A ladder of bounds on the lowest ¹A₁′, ³E′ and ¹E′ levels of Be₃¹⁰⁺ (equilateral triangle, R = 0.8 bohr)

Two electrons move in the continuum around fixed nuclei: Be(1), Be(2) and Be(3) form an equilateral triangle of side R, where R = 0.8. In atomic units Ĥ = h₁ + h₂ + 1/r₁₂, with h = −∇²/2 − 4/r_Be(1) − 4/r_Be(2) − 4/r_Be(3). Energies omit the nuclear repulsion, 3·16/0.8 = 60. The point group is D3h, with Be(1) at (0.46, 0, 0), Be(2) at (−0.23, 0.40, 0) and Be(3) at (−0.23, −0.40, 0). In each of the sectors ¹A₁′ (totally symmetric), ³E′ (transforming like x) and ¹E′, the levels are E₀ ≤ E₁ ≤ …, with each multiplet counted once. Enclose E₀.

Bounds are rounded outwards (lower ones and ρ down, upper ones up). Percentage gaps come from the printed numbers.

The simplest bound unites the centres. With the hydrogen-like g_A = −∇²/2 − 12/r_A, h = (1/3)g_Be(1) + (1/3)g_Be(2) + (1/3)g_Be(3), so dropping the repulsion and filling each g's shells gives at least −144 for singlets (1s²) and −90 for triplets (1s 2s). The states of h below −6.4 are counted by the eigenvalues above 1 of its Birman–Schwinger kernel. Expanding that in 1518 Sturmians, with a bound on the rest, shows that eigenvalue number 13 is at most 0.933, so there are only 12: 3×a₁′ + 3×e′ + a₂″ + e″. Gaussian orbitals |i⟩ approximate those, and a₂″ + 2×a₁′ + 2×e′ + e″ more allow for correlation. Bounds on their residuals prove h ≥ Σ eᵢ|i⟩⟨i| − 6.4(1 − P), where P projects on all 21. These are the main ones used below, with their radius about the centre of charge and their e:

orbital | √⟨r²⟩ | e
1a₁′ | 0.503 | −20.310
1e′ | 0.606 | −16.159
2a₁′ | 1.06 | −8.809
2e′ | 0.93 | −8.533
3a₁′ | 1.0 | −7.437
3e′ | 1.3 | −6.813

¹A₁′ has 5·6/2 (a₁′⊗a₁′) + 5·6/2 (e′⊗e′) + 2·3/2 (a₂″⊗a₂″) + 2·3/2 (e″⊗e″) = 36 configurations. ³E′ has 5·5 (a₁′⊗e′) + 5·4/2 (e′⊗e′) + 2·2 (a₂″⊗e″) + 2·1/2 (e″⊗e″) = 40 configurations. ¹E′ has 5·5 (a₁′⊗e′) + 5·6/2 (e′⊗e′) + 2·2 (a₂″⊗e″) + 2·3/2 (e″⊗e″) = 47 configurations. Without repulsion a configuration has its bare energy, the sum of its e. A state with an electron outside P is only known to lie above −20.310 − 6.4 = −26.710, a ceiling on every bound from these orbitals. Bazley's projection restores part of the repulsion: by Cauchy–Schwarz, 1/r₁₂ is at least the operator that is (Q r₁₂ Q)⁻¹ on a set Q of configurations and 0 elsewhere, so that replacement lowers every level.

Alone in Q, a configuration is lifted by 1/⟨r₁₂⟩, which is less than its true ⟨1/r₁₂⟩, while the others stay at their bare energies. The lowest few are:

sector | configuration | bare | ⟨r₁₂⟩ | bare + 1/⟨r₁₂⟩ | ⟨1/r₁₂⟩
¹A₁′ | (1a₁′)² | −20.310 − 20.310 = −40.620 | 0.6535 | −39.09 | 1.98
¹A₁′ | (1e′)² | −16.159 − 16.159 = −32.318 | 0.6769 | −30.84 | 2.25
¹A₁′ | 1a₁′ 2a₁′ | −20.310 − 8.809 = −29.119 | 1.067 | −28.18 | 1.32
¹A₁′ | 1a₁′ 3a₁′ | −20.310 − 7.437 = −27.747 | 1.045 | −26.79 | 1.23
³E′ | 1a₁′ 1e′ | −20.310 − 16.159 = −36.469 | 0.8607 | −35.31 | 1.30
³E′ | 1a₁′ 2e′ | −20.310 − 8.533 = −28.843 | 0.9964 | −27.84 | 1.18
³E′ | 1a₁′ 3e′ | −20.310 − 6.813 = −27.123 | 1.343 | −26.38 | 0.883
³E′ | 1e′ 2a₁′ | −16.159 − 8.809 = −24.968 | 1.159 | −24.11 | 1.07
¹E′ | 1a₁′ 1e′ | −20.310 − 16.159 = −36.469 | 0.5887 | −34.77 | 2.31
¹E′ | (1e′)² | −16.159 − 16.159 = −32.318 | 0.7841 | −31.04 | 1.75
¹E′ | 1a₁′ 2e′ | −20.310 − 8.533 = −28.843 | 0.9721 | −27.81 | 1.35
¹E′ | 1a₁′ 3e′ | −20.310 − 6.813 = −27.123 | 1.335 | −26.37 | 0.980

With Q made of all configurations of the lowest orbitals (12 s in all), each sector's first two levels are bounded as follows:

orbitals | size of Q in ¹A₁′ | E₀ ≥ | E₁ ≥ | size of Q in ³E′ | E₀ ≥ | E₁ ≥ | size of Q in ¹E′ | E₀ ≥ | E₁ ≥
1 | 1 | −39.090 | −32.318 | 0 | −36.469 | −28.843 | 0 | −36.469 | −32.318
3 | 2 | −38.978 | −30.679 | 1 | −35.308 | −28.843 | 2 | −34.704 | −30.926
4 | 3 | −38.970 | −30.677 | 1 | −35.308 | −28.843 | 2 | −34.704 | −30.926
5 | 5 | −38.927 | −30.667 | 2 | −35.281 | −28.843 | 3 | −34.701 | −30.922
8 | 10 | −38.922 | −30.592 | 7 | −35.267 | −27.823 | 9 | −34.663 | −30.871
12 | 14 | −38.910 | −30.563 | 13 | −35.255 | −27.818 | 17 | −34.622 | −30.844
16 | 24 | −38.855 | −30.476 | 24 | −35.224 | −27.760 | 29 | −34.594 | −30.795
21 | 36 | −38.820 | −30.362 | 40 | −35.202 | −27.749 | 47 | −34.485 | −30.712

For a normalized ψ of K symmetrized correlated Gaussians, λ = ⟨Ĥ⟩ is an upper bound and r = (Ĥ − λ)ψ is the residual. If λ < ρ ≤ E₁, then (Ĥ − E₀)(Ĥ − ρ) ≥ 0, which gives Temple's E₀ ≥ λ − ‖r‖²/(ρ − λ). Even with half its kinetic energy, h is certified to stay above −29. So with T the electrons' kinetic energy and any s > 0, Ĥ + c ≥ (T + s)/2 for c = 58 + s/2. Dividing the product by Ĥ + c discounts the residual's short wavelengths, and gives the weighted bound E₀ ≥ λ − μ(ρ + c)/(ρ − λ) for a certified μ ≥ 2⟨r|(T + s)⁻¹|r⟩. Both norms are rounded up far enough to cover the rounding of λ.

¹A₁′ has ρ = −30.37, s = 10 and c = 63:

K | λ | ‖r‖² | μ | Temple's bound | weighted bound | seconds
2 | −38.414 | 113 | 0.636 | −52.5 | −40.994 | 0.1
4 | −38.645 | 75.5 | 0.204 | −47.77 | −39.450 | 0.2
8 | −38.715 | 49.8 | 0.0508 | −44.69 | −38.914 | 0.6
16 | −38.7318 | 21.7 | 0.00788 | −41.33 | −38.7626 | 1.4
32 | −38.73469 | 7.37 | 0.000711 | −39.616 | −38.73747 | 4.0
64 | −38.734939 | 3.07 | 5.56×10⁻⁵ | −39.102 | −38.735156 | 13
128 | −38.7349575 | 1.36 | 6.21×10⁻⁶ | −38.898 | −38.7349818 | 48

In the last row ρ − λ = 8.3649575, so the weighted bound subtracts 6.21×10⁻⁶·32.63/8.3649575 ≤ 0.0000243.

³E′ has ρ = −27.749, s = 10 and c = 63:

K | λ | ‖r‖² | μ | Temple's bound | weighted bound | seconds
2 | −34.590 | 152 | 1.14 | −56.9 | −40.465 | 0.2
4 | −35.019 | 96.4 | 0.323 | −48.3 | −36.586 | 0.3
8 | −35.143 | 57.9 | 0.0818 | −42.98 | −35.533 | 0.7
16 | −35.1740 | 33.4 | 0.0176 | −39.68 | −35.2576 | 1.9
32 | −35.1808 | 14.7 | 0.00246 | −37.16 | −35.1925 | 4.5
64 | −35.18166 | 6.51 | 0.000269 | −36.058 | −35.18294 | 13
128 | −35.181751 | 1.88 | 2.62×10⁻⁵ | −35.435 | −35.181876 | 48

In the last row ρ − λ = 7.432751, so the weighted bound subtracts 2.62×10⁻⁵·35.251/7.432751 ≤ 0.000125.

¹E′ has ρ = −30.72, s = 10 and c = 63:

K | λ | ‖r‖² | μ | Temple's bound | weighted bound | seconds
2 | −33.459 | 142 | 1.26 | −85.4 | −48.309 | 0.2
4 | −34.086 | 105 | 0.487 | −65.3 | −38.757 | 0.4
8 | −34.271 | 72.8 | 0.144 | −54.8 | −35.581 | 0.9
16 | −34.324 | 35.1 | 0.0303 | −44.07 | −34.596 | 2.1
32 | −34.3348 | 16.8 | 0.00437 | −38.99 | −34.3739 | 5.1
64 | −34.33642 | 6.34 | 0.000458 | −36.09 | −34.34051 | 16
128 | −34.336574 | 3.10 | 4.96×10⁻⁵ | −35.194 | −34.337017 | 53

In the last row ρ − λ = 3.616574, so the weighted bound subtracts 4.96×10⁻⁵·32.28/3.616574 ≤ 0.000443.

Here are the lower bounds together. In brackets is each one's gap to the best upper bound, relative to the ionization energy (the ion's ground energy, from a separate trial function, less this level's upper bound: −20.309 + 38.734 = 18.425 for ¹A₁′, −20.309 + 35.181 = 14.872 for ³E′, −20.309 + 34.336 = 14.027 for ¹E′).

method | ¹A₁′ | ³E′ | ¹E′
united centres | −144 (571%) | −90 (369%) | −144 (782%)
bare | −40.620 (10%) | −36.469 (8.7%) | −36.469 (15%)
Bazley, one configuration | −39.090 (1.9%) | −35.308 (0.85%) | −34.771 (3.1%)
Bazley, 21 orbitals | −38.820 (0.46%) | −35.202 (0.14%) | −34.485 (1.1%)
Temple | −38.898 (0.88%) | −35.435 (1.7%) | −35.194 (6.1%)
weighted | −38.7349818 (0.00013%) | −35.181876 (0.00084%) | −34.337017 (0.0032%)
E₀ ∈ | [−38.7349818, −38.7349575] | [−35.181876, −35.181751] | [−34.337017, −34.336574]

³E′ − ¹A₁′ is in [3.5530815, 3.5532308], and the first row whose bound on ³E′ proves that order is "bare". ¹E′ − ¹A₁′ is in [4.3979405, 4.3984078], and the first row whose bound on ¹E′ proves that order is "bare". Adding 60 for the centres puts ¹A₁′ above 21.265, at least 37.265 above separated ground-state Be³⁺ + Be³⁺ + Be⁴⁺ (−8 − 8 = −16). Adding 60 for the centres puts ³E′ above 24.818, at least 40.818 above separated ground-state Be³⁺ + Be³⁺ + Be⁴⁺. The lowest triplet is ³E′, as the same methods give ³A₂′ ≥ −31.101, ³A₂″ ≥ −29.895, ³A₁′ ≥ −28.105 and at least −26.710 in every other sector. The last trial functions have these means, which are not bounds (Σ runs over the electrons, and equivalent centres are averaged):

state | kinetic energy | r₁₂ | 1/r₁₂ | Σ1/r_Be(1)
¹A₁′ | 13.588 | 0.702 | 1.793 | 4.510
³E′ | 18.434 | 0.878 | 1.271 | 4.574
¹E′ | 17.939 | 0.674 | 1.958 | 4.519